The number of promoted electrons in GeH₃ from energy bounds alone

GeH₃ has three equal bonds from Ge, spaced evenly about the z axis at the polar angle ∠HGez, one of them in the yz plane. It has Ge–H = 1.55 Å and ∠HGez = 72°. Ĥ is the Coulomb Hamiltonian of 7 electrons (28 more are frozen) in 7 orbitals: 7a₁² 5e⁴ 8a₁¹ of Hartree–Fock (ROHF) in cc-pVDZ, and the 3 virtual combinations closest to the STO-3G space. Its rounded integrals define a finite-basis problem, not the continuum one. Energies are in mEh, with totals counted from E(ROHF) = −2077.033 Eh. The spin-averaged Fock levels are 7a₁ −706 (60% on Ge), 5e −472 (60% on H), 8a₁ −139 (93% on Ge), 9a₁ 378 (53% on H) and 6e 431 (61% on Ge). Percentages are uncertified weights of orbitals on sets of like atoms and, below, of vectors in excitations i → a of the ROHF determinant (only the largest are listed).

ψ is the lowest of 404 ²A′ states (in Cs), and A is the number of promoted electrons, the total occupation of the orbitals that ROHF leaves empty. Operators are projected on these states. Enclose ⟨A⟩ in ψ from the concavity of the lowest energy of Ĥ + λA, using a sharp floor under the second level and these trial states, found anew at each λ in fixed orbitals: configuration interaction truncated by excitation rank. Bounds are rounded outwards. Widths are taken from the printed bounds; other table entries, intermediate steps and diagnostics use unrounded values.

As exceptions, the worked example's bounds on ⟨A⟩, its δ, each λ* and ratios quoted in the text come from the printed numbers. The Ritz bound U is rounded up, and Temple's L down.

The ROHF value is 0. A's spectrum lies between A₋ = 0 and A₊ = 6. With ψ as a trial state, the lowest ²A′ level of Ĥ + λA obeys E₀(λ) ≤ E₀(0) + λ⟨A⟩. So ⟨A⟩ is enclosed by a Ritz bound U ≥ E₀(0) and Temple's L = E − σ²/(β − E) ≤ E₀(±λ), where E and σ are a trial state's mean energy and spread. β is the second level (at λ = 0, 90% 5e → 8a₁) rounded down, and is proved by an untimed Cholesky factorization after lifting the lowest state. λ is in mEh.

CISDT (239 functions) has U = −40.56. At λ = 500, L = −22.394 − 23.394²/(210 + 22.394) ≈ −24.75, so ⟨A⟩ ≥ (−24.75 + 40.56)/500 ≈ 0.03. At λ = −100, L = −48.459 − 50.095²/(162 + 48.459) ≈ −60.39, so ⟨A⟩ ≤ (−40.56 + 60.39)/100 ≈ 0.20.
λ | E | σ | β | L | ⟨A⟩
−500 | −294.83 | 136 | −349 | none | –
−200 | −60.19 | 61.7 | 103 | −83.50 | ≤ 0.22
−100 | −48.46 | 50.1 | 162 | −60.39 | ≤ 0.20
−50 | −44.16 | 45.8 | 171 | −53.90 | ≤ 0.27
−20 | −41.93 | 43.5 | 175 | −50.66 | ≤ 0.51
0 | −40.56 | 42.1 | 178 | −48.68 | –
100 | −34.89 | 36.3 | 188 | −40.81 | ≥ −0.01
200 | −30.61 | 31.9 | 196 | −35.11 | ≥ 0.02
500 | −22.39 | 23.4 | 210 | −24.75 | ≥ 0.03
1000 | −15.49 | 16.2 | 222 | −16.60 | ≥ 0.02

Summed over excited states, the uncertified curvature −E₀″(0) is χ = 2×0.0945²/990 (49% 5e 8a₁ → 9a₁ 6e) + 2×0.170²/1100 (24% 5e² → 9a₁²) + 2×0.156²/1122 (17% 7a₁ 5e → 8a₁ 6e) + 2×0.144²/1140 (24% 7a₁ 5e → 8a₁ 6e) + … ≈ 0.000242. If the uncertainty δ = U − L(0) = 8.12 and χ stayed constant, ±λ would give a width of 2δ/λ + χλ, which is least, 0.13, at λ* = √(16.24/0.000242) ≈ 260. Of the actual 0.17, rounding aside, about 66% comes from the errors of L, 28% from curvature and the rest from the error of U. Upper bounds E cannot replace L: doing so at λ = ±20 would claim [0.0640, 0.0683], and miss the true 0.0699.

For each trial space, trying round λ in a range set by λ*, the excitation gap and A's spread, and with the width in units of 0.0699, the distance from ROHF's 0 to the uncertified true 0.0699:
trial | dimension | ms each | δ | λ* | best λ tried | lower | upper | width
ROHF | 1 | <0.1 | 270 | 1500 | 1000, −200 | A₋ | 2.4 | 34
CIS | 15 | 0.2 | 270 | 1500 | 1000, −200 | A₋ | 2.4 | 34
CISD | 89 | 0.3 | 11 | 300 | 500, −100 | 0.02 | 0.24 | 3.1
CISDT | 239 | 2 | 8.1 | 260 | 500, −100 | 0.03 | 0.20 | 2.4
CISDTQ | 361 | 5 | 0.12 | 31 | 50, −20 | 0.062 | 0.080 | 0.26
CISDTQ5 | 399 | 9 | 0.054 | 21 | ±20 | 0.065 | 0.076 | 0.16

From CISDT to CISDTQ5, δ shrinks 150-fold and the width 15-fold. The largest changes of occupation from ROHF are 7a₁ −0.015, 5e −0.056, 9a₁ +0.029 and 6e +0.040 (uncertified).

Varying ∠HGez, with new orbitals, CISDTQ5 gives:
∠HGez | ROHF value | β − U | δ | λ | lower | upper
55° | 0 | 137 | 0.11 | ±20 | 0.067 | 0.084
65° | 0 | 189 | 0.063 | ±20 | 0.063 | 0.075
72° | 0 | 219 | 0.054 | ±20 | 0.065 | 0.076
85° | 0 | 248 | 0.053 | ±20 | 0.077 | 0.089